A sum of squares for free fermions on a graph of six sites and eleven bonds

The c are fermion operators, and n = c†c. There are N particles. Enclose the lowest eigenvalue E₀ of
  (a) H = −n₅ + n₆ − (c†₁c₂ + c†₁c₃ − 2c†₁c₄ + 2c†₂c₃ + 2c†₂c₄ + c†₂c₅ + 2c†₃c₄ + c†₃c₅ − 2c†₄c₅ − 2c†₄c₆ − 2c†₅c₆ + h.c.); N = 2
  (b) H = −n₅ − (c†₁c₂ + c†₁c₃ + 2c†₁c₄ + c†₂c₃ + 2c†₂c₄ + c†₂c₅ + 2c†₃c₄ + c†₃c₅ + c†₄c₅ + c†₄c₆ + c†₅c₆ + h.c.); N = 2

Bounds are rounded outwards (lower ones down, upper ones up). Unless stated otherwise, percentages come from the rounded numbers as printed.

(a) The aim is to write the energy as a constant plus squares A†A, whose means cannot be negative. H is unchanged by complex conjugation and the site permutation (2 3). Average the ground state over the group that these generate, and write ≃ between operators that then have equal means. Then H ≃ −n₅ + n₆ − 4c†₁c₂ + 4c†₁c₄ − 4c†₂c₃ − 8c†₂c₄ − 4c†₂c₅ + 4c†₄c₅ + 4c†₄c₆ + 4c†₅c₆. Take
  A₁ = 3c₁ − 2c₃ + 2c₄
    A₁†A₁ = 9n₁ + 4n₃ + 4n₄ − (6c†₁c₃ − 6c†₁c₄ + 4c†₃c₄ + h.c.) ≃ 9n₁ + 4n₂ + 4n₄ − 12c†₁c₂ + 12c†₁c₄ − 8c†₂c₄
  A₂ = 6c₂ − 2c₃ − 3c₄ − 3c₅
    A₂†A₂ = 36n₂ + 4n₃ + 9n₄ + 9n₅ − (12c†₂c₃ + 18c†₂c₄ + 18c†₂c₅ − 6c†₃c₄ − 6c†₃c₅ − 9c†₄c₅ + h.c.) ≃ 40n₂ + 9n₄ + 9n₅ − 24c†₂c₃ − 24c†₂c₄ − 24c†₂c₅ + 18c†₄c₅
  A₃ = c₂ − 4c₄ − 4c₅ − 9c₆
    A₃†A₃ = n₂ + 16n₄ + 16n₅ + 81n₆ − (4c†₂c₄ + 4c†₂c₅ + 9c†₂c₆ − 16c†₄c₅ − 36c†₄c₆ − 36c†₅c₆ + h.c.) ≃ n₂ + 16n₄ + 16n₅ + 81n₆ − 8c†₂c₄ − 8c†₂c₅ − 18c†₂c₆ + 32c†₄c₅ + 72c†₄c₆ + 72c†₅c₆
  A₄ = 4c†₂ + 4c†₃ + 4c†₄ + c†₅ − 2c†₆
    A₄†A₄ = 53 − 16n₂ − 16n₃ − 16n₄ − n₅ − 4n₆ − (16c†₂c₃ + 16c†₂c₄ + 4c†₂c₅ − 8c†₂c₆ + 16c†₃c₄ + 4c†₃c₅ − 8c†₃c₆ + 4c†₄c₅ − 8c†₄c₆ − 2c†₅c₆ + h.c.) ≃ 53 − 32n₂ − 16n₄ − n₅ − 4n₆ − 32c†₂c₃ − 64c†₂c₄ − 16c†₂c₅ + 32c†₂c₆ − 8c†₄c₅ + 16c†₄c₆ + 4c†₅c₆
  (Σn − 2) ≃ −2 + n₁ + 2n₂ + n₄ + n₅ + n₆, whose mean is 0
Let W = 40A₁†A₁ + 16A₂†A₂ + 6A₃†A₃ + 3A₄†A₄ − 357(Σn − 2), and compare it with the energy term by term:
operator | coefficient in W | in 120H
c†₁c₂ | 40·(−12) = −480 | −480
c†₁c₄ | 40·12 = 480 | 480
c†₂c₃ | 16·(−24) + 3·(−32) = −480 | −480
c†₂c₄ | 40·(−8) + 16·(−24) + 6·(−8) + 3·(−64) = −944 | −960
c†₂c₅ | 16·(−24) + 6·(−8) + 3·(−16) = −480 | −480
c†₄c₅ | 16·18 + 6·32 + 3·(−8) = 456 | 480
c†₄c₆ | 6·72 + 3·16 = 480 | 480
c†₅c₆ | 6·72 + 3·4 = 444 | 480
n₅ | 16·9 + 6·16 + 3·(−1) − 357 = −120 | −120
n₆ | 6·81 + 3·(−4) − 357 = 117 | 120
n₁ | 40·9 − 357 = 3 | 0
n₂ | 40·4 + 16·40 + 6 + 3·(−32) − 357·2 = −4 | 0
n₄ | 40·4 + 16·9 + 6·16 + 3·(−16) − 357 = −5 | 0
c†₂c₆ | 6·(−18) + 3·32 = −12 | 0
1 | 3·53 − 357·(−2) = 873 | 0
So 120H ≃ W − 873 − 3n₁ + 4n₂ + 5n₄ + 3n₆ − 16c†₂c₄ + 12c†₂c₆ + 24c†₄c₅ + 36c†₅c₆. As ⟨W⟩ ≥ 0 and products of n's have means in [0, 1] and the other terms in [−½, ½], E₀ ≥ (−873 − 3 − 8 − 6 − 12 − 18)/120 = −23/3 ≥ −7.6667.

For an upper bound, take the state (unnormalized; a ket lists its sites' occupations, and its own creation operators stand in the order of those sites):
  3|110000⟩ + 3|101000⟩ + 3|100100⟩ + |100010⟩ − 2|100001⟩ + 5|010100⟩ − 5|010010⟩ + 5|001100⟩ − 5|001010⟩ − 7|000110⟩ + 3|000101⟩ − 3|000011⟩ on sites 1, 2, 3, 4, 5 and 6, with ⟨c†₁c₂⟩ = ⟨c†₁c₃⟩ = 10/199, ⟨c†₁c₄⟩ = −43/199, ⟨c†₂c₃⟩ = 59/199, ⟨c†₂c₄⟩ = ⟨c†₃c₄⟩ = 44/199, ⟨c†₂c₅⟩ = ⟨c†₃c₅⟩ = 38/199, ⟨c†₄c₅⟩ = −56/199, ⟨c†₄c₆⟩ = −27/199, ⟨c†₅c₆⟩ = −23/199, ⟨n₅⟩ = 109/199, ⟨n₆⟩ = 22/199
This gives −4·(10/199) + 4·(−43/199) − 4·(59/199) − 8·(44/199) − 4·(38/199) + 4·(−56/199) + 4·(−27/199) + 4·(−23/199) = −1376/199 from the hopping and −109/199 + 22/199 = −87/199 from the site terms. So ⟨H⟩ = −1463/199 ≤ −7.3517.

Hence −7.6667 ≤ E₀ ≤ −7.3517, a gap of 4.6% of the energy that the trial state gains by hopping (6.915). Numerically (uncertified) E₀ ≈ −7.3762, so the lower bound has 92% of the slack. Of the unrounded lower bound's slack in the ground state, in shares rounded to add up, the squares in turn hold under 1%, 1%, 1%, under 1%, and the leftover terms 98%.

(b) Average as before. Then H ≃ −n₅ − 4c†₁c₂ − 4c†₁c₄ − 2c†₂c₃ − 8c†₂c₄ − 4c†₂c₅ − 2c†₄c₅ − 2c†₄c₆ − 2c†₅c₆. Take
  A₁ = 7c₁ − 2c₂ − 2c₃ − 3c₄ + 3c₅ − 2c₆
    A₁†A₁ = 49n₁ + 4n₂ + 4n₃ + 9n₄ + 9n₅ + 4n₆ − (14c†₁c₂ + 14c†₁c₃ + 21c†₁c₄ − 21c†₁c₅ + 14c†₁c₆ − 4c†₂c₃ − 6c†₂c₄ + 6c†₂c₅ − 4c†₂c₆ − 6c†₃c₄ + 6c†₃c₅ − 4c†₃c₆ + 9c†₄c₅ − 6c†₄c₆ + 6c†₅c₆ + h.c.) ≃ 49n₁ + 8n₂ + 9n₄ + 9n₅ + 4n₆ − 56c†₁c₂ − 42c†₁c₄ + 42c†₁c₅ − 28c†₁c₆ + 8c†₂c₃ + 24c†₂c₄ − 24c†₂c₅ + 16c†₂c₆ − 18c†₄c₅ + 12c†₄c₆ − 12c†₅c₆
  A₂ = 2c₁ + 10c₂ − 9c₄ − c₅ + 4c₆
    A₂†A₂ = 4n₁ + 100n₂ + 81n₄ + n₅ + 16n₆ + (20c†₁c₂ − 18c†₁c₄ − 2c†₁c₅ + 8c†₁c₆ − 90c†₂c₄ − 10c†₂c₅ + 40c†₂c₆ + 9c†₄c₅ − 36c†₄c₆ − 4c†₅c₆ + h.c.) ≃ 4n₁ + 100n₂ + 81n₄ + n₅ + 16n₆ + 40c†₁c₂ − 36c†₁c₄ − 4c†₁c₅ + 16c†₁c₆ − 180c†₂c₄ − 20c†₂c₅ + 80c†₂c₆ + 18c†₄c₅ − 72c†₄c₆ − 8c†₅c₆
  A₃ = 7c†₁ + 8c†₂ + 8c†₃ + 10c†₄ + 6c†₅ + 3c†₆
    A₃†A₃ = 322 − 49n₁ − 64n₂ − 64n₃ − 100n₄ − 36n₅ − 9n₆ − (56c†₁c₂ + 56c†₁c₃ + 70c†₁c₄ + 42c†₁c₅ + 21c†₁c₆ + 64c†₂c₃ + 80c†₂c₄ + 48c†₂c₅ + 24c†₂c₆ + 80c†₃c₄ + 48c†₃c₅ + 24c†₃c₆ + 60c†₄c₅ + 30c†₄c₆ + 18c†₅c₆ + h.c.) ≃ 322 − 49n₁ − 128n₂ − 100n₄ − 36n₅ − 9n₆ − 224c†₁c₂ − 140c†₁c₄ − 84c†₁c₅ − 42c†₁c₆ − 128c†₂c₃ − 320c†₂c₄ − 192c†₂c₅ − 96c†₂c₆ − 120c†₄c₅ − 60c†₄c₆ − 36c†₅c₆
  A₄ = 5c†₁ − 9c†₅ − 7c†₆
    A₄†A₄ = 155 − 25n₁ − 81n₅ − 49n₆ + (45c†₁c₅ + 35c†₁c₆ − 63c†₅c₆ + h.c.) ≃ 155 − 25n₁ − 81n₅ − 49n₆ + 90c†₁c₅ + 70c†₁c₆ − 126c†₅c₆
  (Σn − 2) ≃ −2 + n₁ + 2n₂ + n₄ + n₅ + n₆, whose mean is 0
Let W = 2A₁†A₁ + 2A₂†A₂ + 2A₃†A₃ + A₄†A₄ + 20(Σn − 2):
operator | in W | in 120H
c†₁c₂ | 2·(−56) + 2·40 + 2·(−224) = −480 | −480
c†₁c₄ | 2·(−42) + 2·(−36) + 2·(−140) = −436 | −480
c†₂c₃ | 2·8 + 2·(−128) = −240 | −240
c†₂c₄ | 2·24 + 2·(−180) + 2·(−320) = −952 | −960
c†₂c₅ | 2·(−24) + 2·(−20) + 2·(−192) = −472 | −480
c†₄c₅ | 2·(−18) + 2·18 + 2·(−120) = −240 | −240
c†₄c₆ | 2·12 + 2·(−72) + 2·(−60) = −240 | −240
c†₅c₆ | 2·(−12) + 2·(−8) + 2·(−36) − 126 = −238 | −240
n₅ | 2·9 + 2 + 2·(−36) − 81 + 20 = −113 | −120
n₁ | 2·49 + 2·4 + 2·(−49) − 25 + 20 = 3 | 0
c†₁c₅ | 2·42 + 2·(−4) + 2·(−84) + 90 = −2 | 0
c†₁c₆ | 2·(−28) + 2·16 + 2·(−42) + 70 = −38 | 0
n₂ | 2·8 + 2·100 + 2·(−128) + 20·2 = 0 | 0
c†₂c₆ | 2·16 + 2·80 + 2·(−96) = 0 | 0
n₄ | 2·9 + 2·81 + 2·(−100) + 20 = 0 | 0
n₆ | 2·4 + 2·16 + 2·(−9) − 49 + 20 = −7 | 0
1 | 2·322 + 155 + 20·(−2) = 759 | 0
So 120H ≃ W − 759 − 3n₁ − 7n₅ + 7n₆ − 44c†₁c₄ + 2c†₁c₅ + 38c†₁c₆ − 8c†₂c₄ − 8c†₂c₅ − 2c†₅c₆. Thus E₀ ≥ (−759 − 3 − 7 − 22 − 1 − 19 − 4 − 4 − 1)/120 = −41/6 ≥ −6.8334.

For an upper bound, take the state:
  2|110000⟩ + 2|101000⟩ + 3|100100⟩ + 6|100010⟩ + 4|100001⟩ + 5|010010⟩ + 3|010001⟩ + 5|001010⟩ + 3|001001⟩ + 6|000110⟩ + 4|000101⟩ + |000011⟩ on sites 1, 2, 3, 4, 5 and 6, with ⟨c†₁c₂⟩ = ⟨c†₁c₃⟩ = 21/95, ⟨c†₁c₄⟩ = 26/95, ⟨c†₂c₃⟩ = 1/5, ⟨c†₂c₄⟩ = ⟨c†₃c₄⟩ = 24/95, ⟨c†₂c₅⟩ = ⟨c†₃c₅⟩ = 3/38, ⟨c†₄c₅⟩ = 11/95, ⟨c†₄c₆⟩ = 3/95, ⟨c†₅c₆⟩ = 39/95, ⟨n₅⟩ = 123/190
This gives −4·(21/95) − 4·(26/95) − 2·(1/5) − 8·(24/95) − 4·(3/38) − 2·(11/95) − 2·(3/95) − 2·(39/95) = −554/95 from the hopping and −123/190 from the site terms. So ⟨H⟩ = −1231/190 ≤ −6.4789.

Hence −6.8334 ≤ E₀ ≤ −6.4789, a gap of 6.1% of the energy that the trial state gains by hopping (5.832). Numerically E₀ ≈ −6.4997, so the lower bound has 94% of the slack. The squares hold 6%, 1%, 1%, 3%, and the leftover terms 89%.